C₃¹⁷⁺ as a symmetric line: a two-sided bound from Temple's inequality, with the next level bounded by Sturmians

An electron moves around these fixed nuclei, with positions (x, y, z) in bohr:
  1: charge 6 at (0, 0, 0)
  2: charge 6 at (0, 0, 0.24)
  3: charge 6 at (0, 0, −0.24)
E is the ground-state energy. In atomic units, without the constant repulsion between the nuclei, H = −∇²/2 + V, where V is the sum over the nuclei of −(charge)/(distance from the nucleus). Write Δ for ∇².
A variational calculation with many Gaussians gives E ≈ −66.37 (computed). It guides the search, but the proof does not rely on it. The task is to bound E from both sides, without a basis set. Proved bounds are rounded outwards at each step, and the window comes from the printed bounds.

Let E₁ be the next level among states that are even in x, y and z, as the lowest one is. On these states (H − E)(H − E₁) ≥ 0, as no level lies between. For a trial state with mean ⟨H⟩ < E₁ and variance σ² = ⟨H²⟩ − ⟨H⟩², that gives
  ⟨H⟩ − σ²/(E₁ − ⟨H⟩) ≤ E ≤ ⟨H⟩ (Temple's inequality).
E₁ may be replaced by a proved lower bound that is still above ⟨H⟩, but not by a variational estimate, which is too high. So first bound E₁ from below.

Let T = (k² − ∇²)/2. By the Birman–Schwinger principle, H has as many levels below −k²/2 as −kT⁻¹V has eigenvalues above k. For one nucleus of charge Z, that operator's eigenvalues are Z/n, and its eigenfunctions are the Sturmians of shell n, which are hydrogen-like orbitals that all have the exponent k. Keep the shells n ≤ N on each nucleus, and raise its other eigenvalues to Z/(N + 1). In the inner product ⟨f|T|g⟩, that gives
  −kT⁻¹V ≤ C + F,
where the number C is the sum of Z/(N + 1) over the nuclei, and F is the sum of Z(1/n − 1/(N + 1)) times the projection on each shell that is kept. F has finite rank, so its eigenvalues are those of a small matrix of the Sturmians' overlaps. These are polynomials times exponentials, such as (1 + kR) exp(−kR) for two 1s Sturmians a distance R apart. If C plus F's second largest eigenvalue on these states is at most k, then E₁ ≥ −k²/2. Each step tries one more shell on each group of nuclei, up to N = 3, and keeps the best if it gains enough. Here are the smallest such k, rounded up, as shells are added, where N is listed for the groups of nuclei {1} and {2, 3}:
  N | size of the matrix | C | k | F's two largest eigenvalues | −k²/2, rounded down
  1, 1 | 2 | 9.000 | 11 | 4.151, 1.945 | −61
  2, 1 | 3 | 8.000 | 10.4 | 5.102, 2.390 | −55
  1, 2 | 4 | 7.000 | 9.5 | 5.756, 2.497 | −46 (kept)
  2, 2 | 5 | 6.000 | 8.69 | 6.978, 2.689 | −38 (kept)
  1, 3 | 8 | 6.000 | 8.89 | 6.859, 2.889 | −40
  3, 2 | 8 | 5.500 | 8.58 | 7.512, 3.080 | −37
  2, 3 | 9 | 5.000 | 7.98 | 8.216, 2.979 | −32 (kept)
One more step, not shown, raises the bound by less than 5% of its distance from the computed E, so it is not kept. At k = 7.98, the condition was verified in interval arithmetic, which proves E₁ ≥ −32.

Terms that are alike share a coefficient, and are written as sums:
  Σ is over all the nuclei
  Σ_A is over nucleus 1
  Σ_B is over nuclei 2 and 3
  Σ_K is over the pairs (1, 2) and (1, 3), 0.24 apart
  Σ_L is over the pair (2, 3), 0.48 apart
  Σ_T is over the triple (1, 2, 3)
Inside a sum, a, b and d are the electron's distances from the first, second and third nucleus. So |∇a| = 1 and Δa = 2/a, and c = ∇a·∇b is the cosine of the angle between the directions to the two nuclei. Also r² = x² + y² + z².

Now take ψ = P, with P a combination of Slater-like functions, so that Hψ = VP − ΔP/2. The variance is the mean square of Hψ/ψ − ⟨H⟩, the deviation of the local energy. The tables of regions show where that is large, but do not steer the search. Each round scans a fixed list of functions, with exponents and constants sized from the variational calculation, skipping any that are nearly combinations of those in use. Of the candidates that do not raise ⟨H⟩ too far, it keeps the one that gives the least σ². The others shown are sampled afterwards, favouring a low σ² or ⟨H⟩ but leaving out near-ties with the one kept. These rounds are only computed, and the last state is then treated rigorously.

Using the computed E, draw an exponent at random near 0.9√(−2E), and round it. Start with equal orbitals on all the nuclei, P = Σ(exp(−10a)).
Then ⟨H⟩ ≈ −63 and σ² ≈ 640. Temple's correction is about 640/31 ≈ 21.

Round 1. The variance comes from these regions:
  region | probability | share of σ² | mean deviation there
  within 0.1 of nucleus 1 | 12% | 17% | 2
  within 0.1 of nucleus 2 or 3 | 18% | 69% | 26
  in between | 65% | 14% | −7
  over 0.3 from every nucleus | 5% | under 0.5% | −1.9
Some of the candidates have these Laplacians:
  f = Σ_K(exp(−8a − 2b)), Δf = Σ_K((−16/a − 4/b + 68 + 32c) exp(−8a − 2b)).
  f = Σ_B(exp(−10a)/(0.5 + a)), Δf = Σ_B((−20/(a(0.5 + a)) + 100/(0.5 + a) − 2/(a(0.5 + a)²) + 20/(0.5 + a)² + 2/(0.5 + a)³) exp(−10a)).
  f = Σ_B(exp(−10a)), Δf = Σ_B((100 − 20/a) exp(−10a)).
  f = Σ_K(exp(−5a − 5b)), Δf = Σ_K((−10/a − 10/b + 50 + 50c) exp(−5a − 5b)).
  f = Σ_L(exp(−2a − 8b) + exp(−8a − 2b)), Δf = Σ_L((−4/a − 16/b + 68 + 32c) exp(−2a − 8b) + (−16/a − 4/b + 68 + 32c) exp(−8a − 2b)).
With the coefficients that minimize σ² for each of the 82 candidates, the results include:
  function | its coefficient | ⟨H⟩ | σ²
  Σ_K(exp(−8a − 2b)) | 1.9 | −65.70 | 249
  Σ_B(exp(−10a)/(0.5 + a)) | −0.24 | −65.29 | 351
  Σ_B(exp(−10a)) | −0.37 | −64.85 | 561
  Σ_K(exp(−5a − 5b)) | 6.3 | −66.22 | 13.6
  Σ_L(exp(−2a − 8b) + exp(−8a − 2b)) | 3.5 | −62.91 | 375
  Σ_T(exp(−3.4a − 3.4b − 3.4d)) | 9.3 | −66.28 | 19.0
Keep Σ_K(exp(−5a − 5b)). Rounded, P = Σ(exp(−10a)) + 6 Σ_K(exp(−5a − 5b)).
Then ⟨H⟩ ≈ −66.21 and σ² ≈ 14. Temple's correction is about 14/34 ≈ 0.41.

Round 2. The variance comes from these regions:
  region | probability | share of σ² | mean deviation there
  within 0.1 of nucleus 1 | 14% | 27% | −4
  within 0.1 of nucleus 2 or 3 | 11% | 31% | 5
  in between | 69% | 39% | −0.2
  over 0.3 from every nucleus | 6% | 3% | 2.0
Some of the candidates have these Laplacians:
  f = Σ_K((b² − a²) exp(−30b)), Δf = Σ_K((60a²/b − 180b − 900a² + 120ac + 900b²) exp(−30b)).
  f = Σ_L((a − b)² exp(−5a − 5b)), Δf = Σ_L((4(a − b)/a − 10(a − b)²/a − 4(a − b)/b − 10(a − b)²/b + 4(1 − c) + 50(1 + c)(a − b)²) exp(−5a − 5b)).
  f = Σ_K((a + b)² exp(−5a − 5b)), Δf = Σ_K((4(a + b)/a − 10(a + b)²/a + 4(a + b)/b − 10(a + b)²/b + 4(1 + c) − 40(1 + c)(a + b) + 50(1 + c)(a + b)²) exp(−5a − 5b)).
  f = Σ_B(exp(−10a)/(0.2 + a)), Δf = Σ_B((−20/(a(0.2 + a)) + 100/(0.2 + a) − 2/(a(0.2 + a)²) + 20/(0.2 + a)² + 2/(0.2 + a)³) exp(−10a)).
  f = Σ_K(exp(−10b)/(0.2 + a)), Δf = Σ_K((−20/(b(0.2 + a)) + 100/(0.2 + a) − 2/(a(0.2 + a)²) + 20c/(0.2 + a)² + 2/(0.2 + a)³) exp(−10b)).
  f = Σ_K(exp(−5a − 5b)/(a + b)), Δf = Σ_K((−10/(a(a + b)) − 10/(b(a + b)) + 50(1 + c)/(a + b) − 2/(a(a + b)²) − 2/(b(a + b)²) + 20(1 + c)/(a + b)² + 4(1 + c)/(a + b)³) exp(−5a − 5b)).
With the coefficients that minimize σ² for each of the 81 candidates, the results include:
  function | its coefficient | ⟨H⟩ | σ²
  Σ_K((b² − a²) exp(−30b)) | 0.61 | −66.208 | 13.3
  Σ_L((a − b)² exp(−5a − 5b)) | −22 | −66.347 | 3.63
  Σ_K((a + b)² exp(−5a − 5b)) | no gain (meaning under about 1%)
  Σ_B(exp(−10a)/(0.2 + a)) | −0.043 | −66.229 | 10.3
  Σ_K(exp(−10b)/(0.2 + a)) | −0.19 | −66.290 | 5.28
  Σ_K(exp(−5a − 5b)/(a + b)) | −0.098 | −66.199 | 12.1
Keep Σ_L((a − b)² exp(−5a − 5b)). Rounded, P = Σ(exp(−10a)) + 4 Σ_K(exp(−5a − 5b)) − 22 Σ_L((a − b)² exp(−5a − 5b)).
Then ⟨H⟩ ≈ −66.35 and σ² ≈ 3.7. Temple's correction is about 3.7/34 ≈ 0.11.

Round 3. The variance comes from these regions:
  region | probability | share of σ² | mean deviation there
  within 0.1 of nucleus 1 | 15% | 24% | −0.1
  within 0.1 of nucleus 2 or 3 | 10% | 14% | −0.5
  in between | 69% | 49% | −0.1
  over 0.3 from every nucleus | 6% | 13% | 2.6
Some of the candidates have these Laplacians:
  f = Σ_K(ab exp(−7.5a − 7.5b)), Δf = Σ_K((2a/b + 2b/a − 15a(2 + c) − 15b(2 + c) + 2c + 112.5ab(1 + c)) exp(−7.5a − 7.5b)).
  f = Σ_A(a³ exp(−10a)), Δf = Σ_A((12a − 80a² + 100a³) exp(−10a)).
  f = exp(−15√(0.1 + r²)), Δf = (225r²/(0.1 + r²) + 15r²/((0.1 + r²)√(0.1 + r²)) − 45/√(0.1 + r²)) exp(−15√(0.1 + r²)).
  f = Σ_K(exp(−15a − 15b)), Δf = Σ_K((−30/a − 30/b + 450 + 450c) exp(−15a − 15b)).
With the coefficients that minimize σ² for each of the 80 candidates, the results include:
  function | its coefficient | ⟨H⟩ | σ²
  Σ_K((a + b)² exp(−5a − 5b)) | no gain
  Σ_K(ab exp(−7.5a − 7.5b)) | 10 | −66.341 | 2.66
  Σ_A(a³ exp(−10a)) | −6.9 | −66.357 | 3.21
  exp(−15√(0.1 + r²)) | 16 | −66.355 | 2.20
  Σ_K(exp(−15a − 15b)) | −1.6 | −66.348 | 1.52
Keep Σ_K(exp(−15a − 15b)). Rounded, P = Σ(exp(−10a)) + 3.4 Σ_K(exp(−5a − 5b)) − 20 Σ_L((a − b)² exp(−5a − 5b)) − 1.6 Σ_K(exp(−15a − 15b)).
Then ⟨H⟩ ≈ −66.346 and σ² ≈ 1.5. Temple's correction is about 1.5/34 ≈ 0.044.

Round 4. The variance comes from these regions:
  region | probability | share of σ² | mean deviation there
  within 0.1 of nucleus 1 | 15% | 8% | −0.6
  within 0.1 of nucleus 2 or 3 | 10% | 24% | −0.4
  in between | 69% | 36% | within ±0.05
  over 0.3 from every nucleus | 6% | 32% | 2.6
Some of the candidates have these Laplacians:
  f = Σ_B(a exp(−10a)), Δf = Σ_B((2/a − 40 + 100a) exp(−10a)).
  f = Σ_K(a² exp(−10b)), Δf = Σ_K((6 − 20a²/b + 100a² − 40ac) exp(−10b)).
  f = r² exp(−10√(0.1 + r²)), Δf = (6 + 100r⁴/(0.1 + r²) + 10r⁴/((0.1 + r²)√(0.1 + r²)) − 70r²/√(0.1 + r²)) exp(−10√(0.1 + r²)).
  f = Σ_K((a − b)² exp(−5a − 5b)), Δf = Σ_K((4(a − b)/a − 10(a − b)²/a − 4(a − b)/b − 10(a − b)²/b + 4(1 − c) + 50(1 + c)(a − b)²) exp(−5a − 5b)).
  f = Σ_K(a exp(−10b)), Δf = Σ_K((2/a − 20a/b + 100a − 20c) exp(−10b)).
  f = Σ_K((b² − a²) exp(−15b)), Δf = Σ_K((30a²/b − 90b − 225a² + 60ac + 225b²) exp(−15b)).
  f = Σ_L(b exp(−10a) + a exp(−10b)), Δf = Σ_L((2/b − 20b/a + 100b − 20c) exp(−10a) + (2/a − 20a/b + 100a − 20c) exp(−10b)).
With the coefficients that minimize σ² for each of the 79 candidates, the results include:
  function | its coefficient | ⟨H⟩ | σ²
  Σ_B(a exp(−10a)) | −0.39 | −66.3590 | 1.22
  Σ_K(a² exp(−10b)) | −1.1 | −66.3642 | 0.621
  r² exp(−10√(0.1 + r²)) | −10 | −66.3644 | 0.854
  Σ_K((a − b)² exp(−5a − 5b)) | 3.6 | −66.3469 | 1.39
  Σ_K(a exp(−10b)) | −0.57 | −66.3627 | 0.770
  Σ_K((b² − a²) exp(−15b)) | 0.68 | −66.3457 | 1.36
  Σ_L(b exp(−10a) + a exp(−10b)) | −0.39 | −66.3577 | 0.980
Keep Σ_K(a² exp(−10b)). Rounded, P = Σ(exp(−10a)) + 3.1 Σ_K(exp(−5a − 5b)) − 19 Σ_L((a − b)² exp(−5a − 5b)) − 1.9 Σ_K(exp(−15a − 15b)) − Σ_K(a² exp(−10b)).
Then ⟨H⟩ ≈ −66.364 and σ² ≈ 0.63. Temple's correction is about 0.63/34 ≈ 0.019.

Round 5. The variance comes from these regions:
  region | probability | share of σ² | mean deviation there
  within 0.1 of nucleus 1 | 15% | 7% | −0.2
  within 0.1 of nucleus 2 or 3 | 10% | 30% | −0.2
  in between | 69% | 37% | within ±0.05
  over 0.3 from every nucleus | 6% | 26% | 1.5
Some of the candidates have these Laplacians:
  f = z² exp(−10√(0.03 + r²))/(0.03 + r²), Δf = (2/(0.03 + r²) − 70z²/((0.03 + r²)√(0.03 + r²)) − 14z²/(0.03 + r²)² + 100r²z²/(0.03 + r²)² + 50r²z²/((0.03 + r²)²√(0.03 + r²)) + 8r²z²/(0.03 + r²)³) exp(−10√(0.03 + r²)).
  f = Σ_L(ab exp(−7.5a − 7.5b)), Δf = Σ_L((2a/b + 2b/a − 15a(2 + c) − 15b(2 + c) + 2c + 112.5ab(1 + c)) exp(−7.5a − 7.5b)).
  f = exp(−15√(0.03 + r²)), Δf = (225r²/(0.03 + r²) + 15r²/((0.03 + r²)√(0.03 + r²)) − 45/√(0.03 + r²)) exp(−15√(0.03 + r²)).
  f = Σ_B(a² exp(−10a)), Δf = Σ_B((6 − 60a + 100a²) exp(−10a)).
With the coefficients that minimize σ² for each of the 78 candidates, the results include:
  function | its coefficient | ⟨H⟩ | σ²
  z² exp(−10√(0.03 + r²))/(0.03 + r²) | −0.64 | −66.3637 | 0.379
  Σ_L(ab exp(−7.5a − 7.5b)) | no gain
  r² exp(−10√(0.1 + r²)) | −4.7 | −66.3670 | 0.506
  exp(−15√(0.03 + r²)) | 0.47 | −66.3651 | 0.535
  Σ_B(a² exp(−10a)) | −0.44 | −66.3652 | 0.602
  Σ_A(a³ exp(−10a)) | −3.8 | −66.3669 | 0.508
Keep z² exp(−10√(0.03 + r²))/(0.03 + r²). Rounded, P = Σ(exp(−10a)) + 3.5 Σ_K(exp(−5a − 5b)) − 18 Σ_L((a − b)² exp(−5a − 5b)) − 1.8 Σ_K(exp(−15a − 15b)) − Σ_K(a² exp(−10b)) − 0.6z² exp(−10√(0.03 + r²))/(0.03 + r²).
Then ⟨H⟩ ≈ −66.364 and σ² ≈ 0.38. Temple's correction is about 0.38/34 ≈ 0.011.
One more round still finds a gain, but only five rounds were planned, so stop here.

For the last state kept, integration with interval arithmetic on boxes, with separate bounds at the nuclei and far away, gives −66.3642 ≤ ⟨H⟩ ≤ −66.3633 and σ² ≤ 0.386. Temple's correction is at most 0.386/34.3 ≤ 0.0113, which proves −66.3755 ≤ E ≤ −66.3633, a window of 0.012.